Density-matrix conditions for 1,4-dihydropyrazine in the Pariser–Parr–Pople model

The molecule is C₄H₆N₂, with the SMILES C1=CNC=CN1. Its six heavy atoms, numbered in that order, have one π orbital each, and the six bonds are 1–2–3–4–5–6 and 1–6. The Hamiltonian is H = −t Σ hᵢⱼ + Σ εᵢnᵢ + U Σ nᵢ↑nᵢ↓ + Σ Vᵢⱼ(nᵢ − zᵢ)(nⱼ − zⱼ), where hᵢⱼ = Σσ (c†ᵢσ cⱼσ + h.c.) hops along a bond. Here t = 2.4 eV and U = 8 eV. The site energy εᵢ is −8 eV on nitrogens 3 and 6, and 0 elsewhere. The core charge zᵢ is 2 on atoms 3 and 6, and 1 elsewhere. The geometry is idealized as flat, with bonds of 1.4 Å and regular rings. The last sum has each pair of atoms once. At r Å apart, Vᵢⱼ is the screened form U/(2√(1 + 0.6117r²)) rounded to 0.01 eV, which at the shortest distances gives 2.70 eV at 1.40 Å, 1.87 eV at 2.42 Å and 1.66 eV at 2.80 Å.

We bound E₀, the lowest energy of this finite lattice model with eight π electrons and any spin, by minimizing ⟨H⟩ under conditions that every two-electron density matrix obeys. The dual solutions are verified in interval arithmetic.

Bounds are rounded outwards (lower ones down, upper ones up). Gaps, gains and their percentages come from the printed numbers, and those marked ≤ are rounded up.

The Hückel levels are −9.600, −9.010, −2.400, −0.800, 2.400 and 3.410 eV, so eight free electrons close a shell below a gap of 3.200 eV. The best determinant found, which breaks spin symmetry with |n↑ − n↓| up to 0.48, gives E₀ ≤ −23.5957 eV and a numerical eigenvector of spin 0 over 225 determinants gives E₀ ≤ −24.6460 eV, a correlation energy of 1.0503 eV.

Averaged over spin rotations and the four permutations of the atoms that preserve H, the one- and two-electron density matrices have 117 distinct entries, which fix ⟨H⟩ and are tied by ⟨Σnᵢ⟩ = 8 and ⟨c†c(Σnᵢ − 8)⟩ = 0. Condition D asks for ⟨A†A⟩ ≥ 0 for every combination A of products cc, which gives blocks of 21 singlet and 15 triplet pairs. Alone, it lets all 28 electron pairs take the ground state of two electrons with the one-body terms divided by 7, after the products of charges are expanded. That energy is at least −4.6238 eV for a singlet and −4.6117 eV for a triplet, so E₀ ≥ 55.66 + 28×(−4.6238) = −73.8064 eV. This puts 4.58 electrons in one orbital.

Q does the same for c†c†, and G for c†c less a constant, with 36 charge and 36 spin operators. T1 and T2 ask for ⟨A†A + AA†⟩ ≥ 0 with A made of ccc or of c†cc, in which three-electron terms cancel; T2 has 216 spin-½ and 90 spin-3/2 operators. Symmetry splits the blocks further.

conditions | largest block | seconds | E₀ ≥ | gap/correlation energy
DQ | 8 | 0.08 | −25.214 | 54%
DG | 10 | 0.1 | −24.842 | 19%
DQG | 10 | 0.2 | −24.6643 | 1.7%
DQG + T1 | 18 | 0.3 | −24.6529 | 0.66%
DQG + T2 terms within a bond | 11 | 0.2 | −24.6643 | 1.7%
DQG + T2 terms on any two atoms | 26 | 0.3 | −24.6597 | 1.3%
DQG + T1 + T2 | 56 | 1.4 | −24.6469 | 0.086%

The optima found violate the missing conditions by these lowest eigenvalues, for A with a unit vector of coefficients over distinct products of spin orbitals.

optimum | Q (singlet, triplet) | G (charge, spin) | T1 (spin ½, 3/2) | T2 (spin ½, 3/2)
D | −3.0, −3.0 | −12, −14 | −3.0, −3.0 | −14, −14
DQ | imposed | −0.23, −0.074 | −0.10, −0.038 | −0.24, −0.14
DG | −0.061, −0.018 | imposed | −0.037, −0.012 | −0.065, −0.034
DQG | imposed | imposed | −0.0040, −0.0042 | −0.0075, −0.0083
DQG + T1 | imposed | imposed | imposed | −0.00084, −0.00085

A most violated T2 operator at the DQG optimum has 0%, 47% and 53% of its weight on one, two and three atoms. Of the 0.0174 eV that T1 and T2 gain together, T1 alone brings 66% and T2 within bonds 0%. Taking one block out of DQG lowers its unrounded bound (in eV) by 0.252 for G's charge block, 0.107 for Q's singlets, 0.042 for G's spin block, 0.005 for D's singlets and 0.003 for Q's triplets, and by under 0.001 for D's triplets. Some of the uncertified optimal moments compare with the symmetry-averaged trial state's as follows.

moment | DQ | DQG | all five | trial state
⟨n₁⟩ | 1.085 | 1.081 | 1.079 | 1.079
⟨n₃⟩ | 1.830 | 1.837 | 1.841 | 1.841
⟨n₁↑n₁↓⟩ | 0.171 | 0.189 | 0.189 | 0.189
⟨n₃↑n₃↓⟩ | 0.831 | 0.840 | 0.844 | 0.844
⟨h₁₂⟩ | 1.646 | 1.604 | 1.613 | 1.613
⟨h₁₆⟩ | 0.525 | 0.528 | 0.522 | 0.522
⟨S₁·S₂⟩ | −0.580 | −0.466 | −0.469 | −0.469
⟨S₁·S₆⟩ | −0.018 | −0.019 | −0.017 | −0.017
natural occupation 3 | 1.901 | 1.902 | 1.900 | 1.900
natural occupation 4 | 1.898 | 1.844 | 1.854 | 1.854
natural occupation 5 | 0.106 | 0.162 | 0.148 | 0.147
natural occupation 6 | 0.102 | 0.095 | 0.100 | 0.100

As the electron number N varies, the first three rungs give these lower bounds.

N | best determinant | trial spin | E₀ ≤ | DQ | DG | DQG | last gap/correlation energy
6 | −27.524 | 0 | −28.496 | −29.517 | −28.752 | −28.630 | 14%
7 | −27.072 | 1/2 | −27.927 | −28.793 | −28.556 | −28.106 | 21%
8 | −23.5957 | 0 | −24.6460 | −25.214 | −24.842 | −24.6643 | 1.7%
9 | −15.586 | 1/2 | −16.148 | −16.489 | −17.044 | −16.224 | 14%
10 | −4.59068 | 0 | −4.88014 | −4.88015 | −5.573 | −4.88015 | ≤0.01%